Moment hierarchy for the mixed-field Ising antiferromagnet on the bilayer kagome lattice, J = (1, 1), g = 5, h = 2.5

Spins 1/2 with Pauli matrices X, Y, Z sit on the infinite bilayer kagome lattice. Its 2D cell has six sites (A1 to A6), and A2(0,1) is A2 shifted by (0,1) cells. Each cell's 15 bonds form two symmetry classes:
class 1, J₁ = 1: A1–A2, A1–A2(0,1), A1–A3, A1–A3(−1,1), A2–A3, A2–A3(−1,0), A4–A5, A4–A5(−1,1), A4–A6, A4–A6(0,1), A5–A6, A5–A6(1,0) (in a layer, making separate nets)
class 2, J₂ = 1: A1–A4, A2–A6, A3–A5 (rungs, making dimers)
H = Σ J ZᵢZⱼ − h Σ Xᵢ − g Σ Zᵢ counts each bond once, with g = 5 and h = 2.5. Bound the ground-state energy per site, e.

Bounds and proved ranges are rounded outwards (lower ends down, upper ends up). Gaps and percentages come from the printed numbers.

Let z₁, z₂ be the means of ⟨ZZ⟩ over each class, x that of ⟨X⟩ over the sites and m that of ⟨Z⟩ over the sites. Then e = 2z₁ + 0.5 z₂ − 2.5 x − 5m. Squares give a first bound. Products are symmetrized, so that anticommuting strings cancel, and a string outside H is bounded by ±1.
Call A1 site 0 and A2, A3, A2(0,1), A3(−1,1), A4 sites 1 to 5, with T₁ = Z₀Z₁+Z₀Z₂+Z₀Z₃+Z₀Z₄, T₂ = Z₀Z₅, T₃ = X₀ and T₄ = Z₀. For V = −1.17 − 0.15 T₁ − 0.17 T₂ + 0.83 T₃ + T₄,
  0 ≤ V² = 1.3689 + 0.351 T₁ + 0.3978 T₂ − 1.9422 T₃ − 2.34 T₄ + 0.0225 T₁² + 0.051 T₁T₂ − 0.249 T₁T₃ − 0.3 T₁T₄ + 0.0289 T₂² − 0.2822 T₂T₃ − 0.34 T₂T₄ + 0.6889 T₃² + 1.66 T₃T₄ + T₄².
On average T₁ = 4z₁, T₂ = z₂, T₃ = x, T₄ = m, T₁² ≤ 12 + 4z₁, T₁T₂ ≤ 4, T₁T₃ = 0, T₁T₄ = 4m, T₂² = 1, T₂T₃ = 0, T₂T₄ = m, T₃² = 1, T₃T₄ = 0 and T₄² = 1, so 1.494 z₁ + 0.3978 z₂ − 1.9422 x − 3.88 m ≥ −3.5607.
Multiplying by 1.287 gives e ≥ −4.58263 + R, with the remainder R = 0.07723 z₁ − 0.01197 z₂ − 0.00039 x − 0.00644 m (rounded away from zero). Since z₁ ≥ −1, z₂ ≤ 1, x ≤ 1 and m ≤ 1, R ≥ −0.09603. So e ≥ −4.6787.

Any state bounds e from above. These repeat a unit along the given cell vectors, perhaps with commuting or disjoint gates on top, so that interval arithmetic can evaluate them on the infinite lattice.
optimized unit | repeated by | e ≤
six unentangled spins | (1,0) (0,1) | −4.1007
six spins with 15 commuting gates exp(−iθSᶻSᶻ), one a bond, in local axes | (1,0) (0,1) | −4.1660
one 12-site cluster | (1,0) (1,−2) | −4.1483
one 16-site and one 8-site cluster joined by three 4-site and four 3-site gates | (2,−4) (1,0) | −4.1701

The matrix ⟨P†Q⟩ over any list of operators is positive semidefinite in every state. A ground state averaged over symmetries keeps its energy, so entries can be equated under translations and 24 point operations, and many vanish or coincide by spin symmetries and time reversal. Optimizing over the remaining entries, or moments, is a semidefinite program, whose dual certificate is verified in interval arithmetic. The list is centred on A1, with 1 included, and reach is the sum of an operator's sites' distances from the centre, in bonds. For example, with A1, A2, A4, A3 as sites 0 to 3, the matrix's real part includes
P \ Q | Z₀ | Z₁ | Z₂ | Z₃ | iY₀
Z₀ | 1 | z₁ | z₂ | z₁ | x
Z₁ | z₁ | 1 | ⟨Z₁Z₂⟩ | z₁ | 0
Z₂ | z₂ | ⟨Z₁Z₂⟩ | 1 | ⟨Z₁Z₂⟩ | 0
Z₃ | z₁ | z₁ | ⟨Z₁Z₂⟩ | 1 | 0
iY₀ | x | 0 | 0 | 0 | 1

rung | operators added (how many) | moments | e ≥ | relative gap to −4.1701 | uncertified z₁, z₂, x, m | seconds
1 | X, Y, Z to reach 1 (18); H's own bond strings to reach 1 (5) | 31 | −4.1926 | 0.54% | 0.24, 0.22, 0.78, 0.57 | <0.1
2 | X, Y, Z to reach 3 (120); H's own bond strings to reach 6 (75) | 458 | −4.1829 | 0.31% | 0.25, 0.24, 0.78, 0.57 | 0.8
3 | other Pauli strings on bonds to reach 2 (56) | 1180 | −4.1740 | 0.094% | 0.27, 0.26, 0.79, 0.58 | 2
4 | H's own bond strings to reach 8 (147); other Pauli strings on bonds to reach 4 (232) | 3111 | −4.1735 | 0.082% | 0.27, 0.27, 0.79, 0.58 | 28

Starting from rung 3's −4.1740, each group of operators is either dropped or extended by one shell, and the extensions' gains were used to choose rung 4:
operators | e ≥ if dropped | next reach (how many) | moments | e ≥ if extended
X, Y, Z | −4.1803 | 4 (216) | 1635 | −4.1739
H's own bond strings | −4.1743 | 7 (125) | 1462 | −4.1740
other Pauli strings on bonds | −4.1829 | 3 (184) | 2275 | −4.1736
Dropping other Pauli strings on bonds costs most, 0.0089 or 228% of that rung's gap. Of the extensions that were run, that of other Pauli strings on bonds gains most, 0.0004 or 10% of that rung's gap.

Rung 4 raises the −4.6787 worked out above to −4.1735, with a separate certificate that isn't printed. So −4.1735 ≤ e ≤ −4.1701, which is 0.0694 to 0.0728 below the unentangled state's −4.1007. Minimizing and maximizing a mean under rung 3 and e ≤ −4.1701 bounds it too.
symmetry-averaged mean | rung 4, uncertified | best trial state | proved range
z₁ | 0.273 | 0.281 | 0.228 to 0.316
z₂ | 0.265 | 0.272 | 0.210 to 0.316
x | 0.789 | 0.790 | not run
m | 0.576 | 0.579 | 0.546 to 0.605
ZZ on A1–A5 (2 steps) | 0.348 | not run | 0.314 to 0.383
ZZ on A1–A2(1,0) (2 steps) | 0.341 | not run | 0.301 to 0.380
ZZ on A1–A1(1,0) (3 steps) | 0.329 | not run | 0.278 to 0.377
ZZ on A1–A5(−1,0) (3 steps) | 0.329 | not run | not run
ZZ on A1–A4(1,0) (4 steps) | 0.333 | not run | not run

At other values of h, rung 3 and a state with commuting gates, its repeating unit and angles chosen afresh for each row, give these bounds, beside the rung's uncertified means:
h | e ≥ | e ≤ | relative gap | z₁ | z₂ | x | m | ZZ on A1–A5
1 | −3.0742 | −3.0565 | 0.58% | 0.40 | 0.39 | 0.66 | 0.68 | 0.49
1.5 | −3.4189 | −3.4052 | 0.40% | 0.35 | 0.34 | 0.72 | 0.64 | 0.44
2 | −3.7874 | −3.7770 | 0.28% | 0.31 | 0.30 | 0.76 | 0.61 | 0.39
3 | −4.5749 | −4.5686 | 0.14% | 0.24 | 0.23 | 0.81 | 0.55 | 0.31
3.5 | −4.9872 | −4.9822 | 0.10% | 0.21 | 0.21 | 0.83 | 0.52 | 0.28
4.5 | −5.8387 | −5.8354 | 0.057% | 0.17 | 0.17 | 0.87 | 0.47 | 0.24